A moment hierarchy for spins 1 on a 24-site fragment of the triangular lattice

All 24 sites have spin s = 1. H = Σ J Sᵢ·Sⱼ over 36 bonds:
J = 1 on the path 6–7–…–11, the path 14–15–…–19, 1–2, 1–4, 2–4, 3–6, 3–7, 4–8, 4–9, 5–10, 5–11, 7–12, 8–12, 9–13, 10–13, 12–15, 12–16, 13–17, 13–18, 14–20, 15–20, 16–21, 17–21, 18–22, 19–22, 21–23, 21–24, 23–24
It has 2.8×10¹¹ states and 768 site symmetries. Enclose its ground-state energy E₀.

Bounds are rounded outwards (lower ones down, upper ones up). Gaps and percentages come from the printed bounds.

Luttinger–Tisza. As a matrix, J + diag(μ) ⪰ 0 for μ = 1 on {1,2,3,5,6,11,14,19,20,22,23,24} and 2 on {4,7,8,9,10,12,13,15,16,17,18,21}. Then H + ½Σ μSᵢ² is a sum of squares, and E₀ ≥ −½Σ μ s(s+1) = −½(12×1×2 + 12×2×2) ≥ −36.000. With s² instead, unentangled states have ⟨H⟩ ≥ −18.000.

Or split H into solvable pieces and their symmetry images, and add up the minima. S(A) sums the spins on the sites A:
  0.5 S(1,2,4)² ≥ 0; likewise S(3,6,7)², S(5,10,11)², S(14,15,20)², S(18,19,22)² and S(21,23,24)²
  0.5 S(4,8,9)² ≥ 0; likewise S(7,8,12)², S(9,10,13)², S(12,15,16)², S(13,17,18)² and S(16,17,21)²
Subtract the squares' s(s+1) terms, 18×2 = 36. So E₀ ≥ −36.

Singlets on 1–2, 3–6, 4–8, 5–11, 7–12, 9–10, 13–18, 14–20, 15–16, 17–21, 19–22, 23–24 give E₀ ≤ −12×2 = −24.

Matrix-product states of spin 0 keeping 10, 30, 100 and 300 multiplets (13 s) certify E₀ ≤ −28.131, −28.414, −28.447 and −28.448. From below, minimize ⟨H⟩ over moments that obey ⟨O†O⟩ ≥ 0 for O in a growing span of operators, and two commutator conditions that any ground state meets. Quadratics are Sᵢ·Sⱼ, Sᵢ×Sⱼ and the symmetric traceless tensors SᵢᵃSⱼᵇ (also with i = j). Gaps are relative to the best trial energy, −28.448:
  the identity and the 24 spins, which is Luttinger–Tisza with the best μ (20 moments, <0.1 s): E₀ ≥ −36.000, gap 27%
  + quadratics on the 36 bonds (195 moments, 0.2 s): E₀ ≥ −30.197, gap 6.1%
  + quadratics on 84 pairs within distance 2 (529 moments, 0.6 s): E₀ ≥ −30.076, gap 5.7%
  + quadratics on all 276 pairs (1254 moments, 6 s): E₀ ≥ −29.910, gap 5.1%
  + ⟨[H, Sᵢ·Sⱼ×Sₖ]⟩ = 0 (1254 moments, 5 s): E₀ ≥ −29.732, gap 4.5%
  + ⟨[O†, [H, O]]⟩ ≥ 0 (1254 moments, 10 s): E₀ ≥ −29.466, gap 3.6%
  + Sᵢ(Sⱼ·Sₖ) and Sᵢ·Sⱼ×Sₖ on connected sites (2749 moments, 28 s): E₀ ≥ −28.736, gap 1.0%
So −1.1974 ≤ E₀/24 ≤ −1.1853. Entanglement gains at least −18 + 28.448 = 10.448, and the enclosure's width, 0.288, is 2.8% of that.

The quadratics gain 6.09 in reaching −29.910. That bound falls to −30.158 (4% of the gain lost) without Sᵢ·Sⱼ, falls to −33.797 (64% of the gain lost) without Sᵢ×Sⱼ and falls to −30.050 (2% of the gain lost) without the tensors.

Uncertified mean ⟨Sᵢ·Sⱼ⟩ in the last relaxation (trial state in brackets), for 150 of the 276 pairs:
  distance 1: −1.004 (−1.000) on 6 pairs like 1–2, −0.898 (−0.912) on 12 pairs like 1–4, −0.455 (−0.409) on 12 pairs like 4–8, −1.079 (−1.099) on 6 pairs like 8–9
  distance 2: 0.178 (0.162) on 24 pairs like 1–8, 0.041 (−0.002) on 6 pairs like 4–7, 0.292 (0.307) on 12 pairs like 4–12
  distance 3: −0.001 (0.021) on 24 pairs like 1–7
  distance 4: −0.011 (−0.022) on 24 pairs like 1–3
  distance 5: −0.079 (−0.067) on 24 pairs like 1–14
The pieces' gap of 27% arises as the trial state's unrounded correlations give 0.5 S(1,2,4)² ≈ 0.18 against 0 and 0.5 S(4,8,9)² ≈ 1.1 against 0.

With ⟨H⟩ at most the trial energy, quadratics and commutators certify that in any ground state ⟨Sᵢ·Sⱼ⟩, averaged over the 12 pairs like 4–8, is in [−1.001, −0.223], out of [−2, 1]. Likewise S(S+1) ≤ 23.1, so the total spin is at most 4.